Dicke model of 2 + 10 qubits

Qubits with Pauli matrices X, Y, Z form groups of N = 2 and 10, and Σₛ sums over group s. They couple to an untruncated mode through q = a + a† and yₛ = ΣₛXᵢ/√Nₛ. In units of a's quantum,
H = a†a + 0.25Σ₁Zᵢ + 0.5Σ₂Zᵢ + 0.4qy₁ + 0.5qy₂.
Enclose the ground energy E over all spin sectors, and ⟨q²⟩.

Bounds are rounded outwards (lower ones down, upper ones up), and product states' energies are rounded up. Gaps come from the printed numbers.

With |A|² = A†A, a†a = |a − a†|²/4 + q²/4 − 1/2, so the commuting coordinates x = (q, y₁, y₂) have the potential xᵀKx/4, with K = [1, 0.8, 1; 0.8, 0, 0; 1, 0, 0]. The qubits' splittings are Δ = 0.5, 1. If each group were an oscillator (Holstein–Primakoff), the squared frequencies would be the eigenvalues of diag(1, 0.5, 1)(K + diag(0, 0.5, 1)), so z³ − 2.25z² + 0.18z + 0.32 = 0 and z ≈ −0.320, 0.479, 2.09. A negative root means that ⟨X⟩ = 0 is unstable at large N, so there is no estimate. A product state with ⟨X⟩ = 0.968, 0.734, and each mode in its best Gaussian state, gives E ≤ −6.4389. Ritz's method on 1023 permutation-symmetric states about ⟨X⟩ = 0 gives E ≤ −6.5014, a gain of C ≈ 0.0625.

From below, subtract |A|²/4 for one operator A on each mode and each qubit, as if the ground state were a Gaussian in x.
For a: A = (a − a†) + 0.89q + 0.99y₁ + 0.7y₂. Its commutator leaves (0.89 − 1)/2 = −0.055.
For a qubit of group 1: A = −icY + 1.41(X − y₁/√2) + (0.18q + 0.81y₁ − 0.17y₂)/√2. Its own X has the weight 1.41 + (0.81 − 1.41)/2 = 1.11, so c = 0.5/1.11 ≈ 0.45045 makes the commutator supply 0.25Z. In the sum over the group, Σ(X − y/√N)² = N − y² and its cross terms cancel, so the group costs 2(c² + 1.41²)/4 ≤ 1.0956.
For a qubit of group 2: A = −icY + 1.22(X − y₂/√10) + (0.41q − 0.56y₁ + 0.97y₂)/√10. Its own X has the weight 1.22 + (0.97 − 1.22)/10 = 1.195, so c = 1/1.195 ≈ 0.83682, and the cost is 10(c² + 1.22²)/4 ≤ 5.4717.
Let W's rows be the linear forms in x that end each A. What is left of K is
K + diag(0, 1.41², 1.22²) − WᵀW = [0.0074, 0.0027, 0.0099; 0.0027, 0.0383, −0.0121; 0.0099, −0.0121, 0.0286].
That is positive semidefinite, with the nonzero pivots 0.0074, 0.037, 0.0087, so E ≥ −0.055 − 1.0956 − 5.4717 = −6.6223.

With more digits, and with parts of W left out:
restriction | lower bound | gap/C | time
no x in the mode's A (adiabatic) | −6.939 | 7.0 | 20 ms
W diagonal | −7.428 | 15 | 10 ms
no q in the qubits' A | −6.682 | 2.9 | 10 ms
no y in the mode's A | −6.918 | 6.7 | 10 ms
no restriction | −6.6036 | 1.6 | 20 ms

Re-optimized squares give H + 0.05q² ≥ −6.1362 and H − 0.05q² ≥ −7.4375. Subtracting E ≤ −6.5014 and dividing shows 7.304 ≤ ⟨q²⟩ ≤ 18.722 in the ground state, where a's vacuum has 1.

With one thing changed, and C taken afresh in each row:
change | product state's ⟨X⟩ | its energy | oscillator estimate | E | gap/C
mode–qubit couplings × 0.25 | 0, 0 | −5.500000 | −5.515152 | [−5.515065, −5.515047] | 0.0012
× 0.5 | 0, 0 | −5.50000 | −5.57262 | [−5.56968, −5.56905] | 0.0091
× 0.75 | 0.763, 0.313 | −5.554 | unstable | [−5.745, −5.724] | 0.12
× 1.5 | 0.995, 0.946 | −11.206 | unstable | [−11.303, −11.221] | 5.5
× 2 | 0.999, 0.983 | −18.9074 | unstable | [−18.9674, −18.9132] | 9.3
each N × 4 | 0.968, 0.734 | −25.755 | unstable | [−25.907, −25.813] | 1.6
each N × 20 | 0.968, 0.734 | −128.779 | unstable | [−128.926, −128.835] | 1.6